Stretching zero-point energy of bromodifluoroborane

Consider the 3 bonds of bromodifluoroborane (SMILES FB(F)Br), leaving out all other motion: 1 is B–Br (1.914 Å, a = 1.51 Å⁻¹); 2 and 3 are B–F (1.313 Å, a = 2.09 Å⁻¹). With Δrᵢ a bond's extension and aᵢ its Morse parameter, let xᵢ = aᵢΔrᵢ ∈ ℝ, pᵢ = −i∂/∂xᵢ and yᵢ = 1 − exp(−xᵢ). Wilson's kinetic matrix and B3LYP/def2-TZVPP force constants, rounded and without couplings under 0.4%, give symmetric matrices g and f. In cm⁻¹, H = p·gp + y·fy, with

p·gp = 3.98p₁² + 10.6(p₂² + p₃²) − 4.9(p₁p₂ + p₁p₃) − 6.5p₂p₃,
y·fy = 34200y₁² + 41800(y₂² + y₃²) + 7200(y₁y₂ + y₁y₃) + 8600y₂y₃.

Bound its lowest eigenvalue E. All claims are about this model, not about experiment.

Bounds, including any figure marked "at least", are rounded outwards (lower ones down, upper ones up); within lower bounds, ε and d·η/2 are rounded up, and the bonds' energies down, while the full N is shrunk slightly. The percentages below come from the printed numbers.

Uncoupled, each bond would be a Morse oscillator with energy √(gᵢᵢfᵢᵢ) − gᵢᵢ/4, in all 367.944 + 2·662.993 = 1693.930. Since |2gᵢⱼpᵢpⱼ| ≤ ε(gᵢᵢpᵢ² + gⱼⱼpⱼ²) for ε = |gᵢⱼ|/√(gᵢᵢgⱼⱼ), and likewise for f, paying for the cross terms leaves the shares (0.244, 0.315, 0.315) of the gᵢᵢ and (0.808, 0.801, 0.801) of the fᵢᵢ. So E ≥ 163.57 + 2·333.52 = 830.61, and with one quantum in bond 1 the next level is at least 1156.3.

Completing a square with any vector field F(x) gives p·gp ≥ div F − F·g⁻¹F. Take F = N(y − η) for a matrix N with diagonal d, so that div F = Σdᵢ(1 − yᵢ), and put η = f⁻¹d/2. What remains is a quadratic form, and

E ≥ tr N − d·η/2 whenever f − Nᵀg⁻¹N ⪰ 0.

For N = diag(176.5, 423.5, 423.5) that matrix has the pivots 20900, 12300, 14.5, and E ≥ 1023.5 − 2.04. The choice N = √(gf) makes the matrix vanish. Its trace is half the sum of the harmonic frequencies 540.1, 1211.2, 1441.4, which before their rounding is at least 1596.32. It has d = (322.07, 637.13, 637.13) and η = (0.00331, 0.00665, 0.00665), whose unrounded values give d·η/2 ≤ 4.78. A rounded version that passes the test exactly is N = [322.06, −112.62, −112.62; −65.47, 637.12, −83.55; −65.47, −83.55, 637.12], which gives 1591.52.

From above, take the product of exp(−bᵢ(1 − mᵢ)xᵢ + bᵢyᵢ), with b = (92.7, 62.8, 62.8) and means ⟨y⟩ = m = (0.00394, 0.00691, 0.00691). Its energy is 844.83 (kinetic) + 844.74 (variances) + 5.33 (m·fm). Ritz's method multiplies it by polynomials in y. Each distance below is to the best opposite bound, 1591.54 or 1591.84, relative to the anharmonic correction 4.78.

method | bound | distance | time
N diagonal | ≥ 1021.46 | 11900% | 20 ms
N full (9 entries) | ≥ 1591.54 | 6.3% | 3 ms
degree 0 (1 function) | ≤ 1694.9 | 2160% | 20 ms
degree 2 (10 functions) | ≤ 1604.9 | 279% | 20 ms
degree 4 (35 functions) | ≤ 1593.9 | 49% | 20 ms
degree 6 (84 functions) | ≤ 1592.17 | 13% | 20 ms
degree 8 (165 functions) | ≤ 1591.90 | 7.5% | 30 ms
degree 12 (455 functions) | ≤ 1591.84 | 6.3% | 30 ms

Temple's inequality cannot start, since 1156.3 is 436 below the trial energy. So 1591.54 ≤ E ≤ 1591.84 for bromodifluoroborane, and the uncoupled value is too high by at least 100.

Forcing some entries of N to zero, and maximizing its trace again, shows what the 2 kinds of pair with the largest |NᵢⱼNⱼᵢ| are worth; the loss is the fall in the lower bound. Couplings are relative to the geometric mean of the diagonal, and the correlation of the y's is the Ritz state's.

pairs | bonds | in g | in f | correlation | loss
(1,2) (1,3) | B–Br, B–F | −0.377 | 0.095 | −0.255 | 260
(2,3) | B–F, B–F | −0.307 | 0.103 | −0.211 | 150

Gaps and ratios use the printed bounds unless stated. Intermediate decimals and uncertified values are each rounded from full precision. The final lower bound is that of the full N, kept to eight decimals. The rounded N that is printed proves less.